A lower bound from overlapping impurity models for a C₁₅H₁₁ cation with three hexagons in the Hubbard model

The neutral parent is C₁₅H₁₁, with the SMILES [CH2]C1=CC=C2C=CC=C3C=CC(=C)C1=C23. Its 15 carbons, numbered in that order, have one π orbital each, and the 17 bonds are 1–2–…–13, 14–15, 2–14, 5–15, 9–15 and 12–14. The Hamiltonian is H = −t Σ hᵢⱼ + U Σ nᵢ↑nᵢ↓, where hᵢⱼ = Σσ (c†ᵢσ cⱼσ + h.c.) hops along a bond. Here t = 1 and U = 4, so energies are in units of t.

We bound E₀, the lowest energy of this finite lattice model with 14 π electrons, by writing H as small impurity models plus free electrons.

Bounds are rounded outwards (lower ones down, upper ones up). Gaps and their percentages come from the printed numbers.

The Hückel levels are ±2.501, ±1.876, ±1.802, ±1.247, ±1.108, ±1, ±0.445 and 0, so 14 free electrons close a shell below a gap of 0.445. The best determinant found, which breaks spin symmetry with |n↑ − n↓| up to 0.88, gives −8.642 and a matrix-product state of bond dimension 320 gives E₀ ≤ −10.728. The difference, 2.086, serves as the correlation energy.

Let P be the spin-summed density matrix of free electrons at a temperature τ. For τ = 1, the best of seven tried for single atoms, the chemical potential is −0.20 and the occupations, each rounded from its full value, are 1.82, 1.68, 1.66, 1.48, 1.42, 1.38, 1.12, 0.90, 0.69, 0.46, 0.42, 0.38, 0.24, 0.22 and 0.13. In P, atom i is tied to just one other orbital, its bath fᵢ ∝ Σ Pᵢⱼcⱼ over j ≠ i. Since 4n↑n↓ = 2(n − 1)² + 2(n − 1), we take from H, for each atom, the two-orbital piece 2(nᵢ − 1)² − vΣσ(c†ᵢσfᵢσ + h.c.) + a(nᵢ − 1) + b(Σσ f†ᵢσfᵢσ − 1), with fᵢ normalized. What remains has no interaction, and the lowest energies of all the parts add up to a lower bound, although the fᵢ overlap. A piece's lowest energy is taken over all electron numbers. Below, fᵢ is row i of 100P, rounded and without its smallest entries, for the first of the equivalent atoms; v, a and b are tuned; and the slack is the piece's mean in the symmetry-averaged trial state less its bound.

atoms | fᵢ ∝ | v | a | b | energy ≥ | slack
1, 13 | 41c₂ − 3c₄ − 2c₁₂ − 2c₁₅ | 0.36 | 0.83 | 0.16 | −0.2525 | 0.103
2, 12 | 41c₁ + 38c₃ + 36c₁₄ − 4c₅ − 2c₉ − 2c₁₁ − 2c₁₃ | 0.77 | 0.65 | 0.28 | −0.8473 | 0.157
3, 11 | 41c₄ + 38c₂ − 4c₁₅ − 2c₆ − 2c₁₂ | 0.56 | 0.8 | 0.31 | −0.5179 | 0.127
4, 10 | 41c₃ + 38c₅ − 4c₁₄ − 3c₁ − 2c₇ − 2c₉ | 0.59 | 0.74 | 0.19 | −0.5683 | 0.124
5, 9 | 38c₄ + 38c₆ + 37c₁₅ − 5c₈ − 4c₂ − 2c₁₀ − 2c₁₂ | 0.72 | 0.74 | 0.3 | −0.7685 | 0.161
6, 8 | 41c₇ + 38c₅ − 5c₉ − 2c₃ − 2c₁₄ | 0.54 | 0.76 | 0.31 | −0.4853 | 0.125
7 | 41c₆ + 41c₈ − 5c₁₅ − 2c₄ − 2c₁₀ | 0.61 | 0.69 | 0.28 | −0.5896 | 0.112
14 | 37c₁₅ + 36c₂ + 36c₁₂ − 4c₄ − 4c₁₀ − 2c₆ − 2c₈ | 0.69 | 0.75 | 0.33 | −0.7179 | 0.187
15 | 37c₅ + 37c₉ + 37c₁₄ − 5c₇ − 4c₃ − 4c₁₁ − 2c₁ − 2c₁₃ | 0.74 | 0.65 | 0.2 | −0.8024 | 0.153

The 15 pieces add up to at least −8.9895. H's one-body matrix less theirs has eigenvalues e = −1.912, −1.497, −1.441, −1.090, −0.991, −0.909, −0.856, −0.854 (twice), −0.852, −0.848, −0.828, −0.783, −0.770 and −0.556, and the remainder is Σ e(n − 1) over those orbitals, plus (U/2)(14 − 15) = −2. With 14 electrons Σ e(n − 1) is at least −2.352, so E₀ ≥ −2 − 2.352 − 8.9895 = −13.3415. The 15 pieces' slacks add up to 2.046, which is 78% of the 2.6135 between this and the upper bound. The pieces take so much hopping that the gap at the Fermi level shrinks from 0.445 to almost nothing in the remainder.

With P unrounded, τ sets how far the baths reach. A piece can also be a bond with its baths (orthogonalized to it and each other), any one-body terms and tuned shares of U. Each bound is found and verified in about 0.3 s for atoms and 1.8 s for bonds, and gaps are shares of the correlation energy.

τ | neighbours' share of Σ Pᵢⱼ², i ≠ j | E₀ ≥ from 15 atoms | gap | E₀ ≥ from 17 bonds | gap
0.1 | 85% | −14.692 | 190% | −12.699 | 94%
0.2 | 89% | −14.313 | 172% | −12.530 | 86%
0.3 | 91% | −13.977 | 156% | −12.417 | 81%
0.5 | 95% | −13.539 | 135% | −12.172 | 69%
0.7 | 97% | −13.370 | 127% | −11.976 | 60%
1 | 99% | −13.328 | 125% | −11.837 | 53%
2 | 99.9% | −13.465 | 131% | −12.010 | 61%

At τ = 1, the 25 connected triples with their baths (up to six orbitals, 78 s) give E₀ ≥ −11.489, a gap of 36%. Without baths, the bounds and gaps are −19.957 (442%) for atoms, −16.949 (298%) for bonds, −14.165 (165%) for triples and −12.497 (85%) for connected sets of four. At best, −11.489 ≤ E₀ ≤ −10.728. At other U, the best of those temperatures give:

U | best determinant | E₀ ≤ | τ | E₀ ≥ from atoms | gap | τ | E₀ ≥ from bonds | gap
1 | −16.654 | −16.901 | 0.1 | −17.489 | 238% | 0.1 | −17.083 | 74%
2 | −13.447 | −14.373 | 0.5 | −15.744 | 148% | 0.7 | −14.943 | 62%
8 | −5.215 | −7.184 | 2 | −10.762 | 182% | 2 | −8.946 | 89%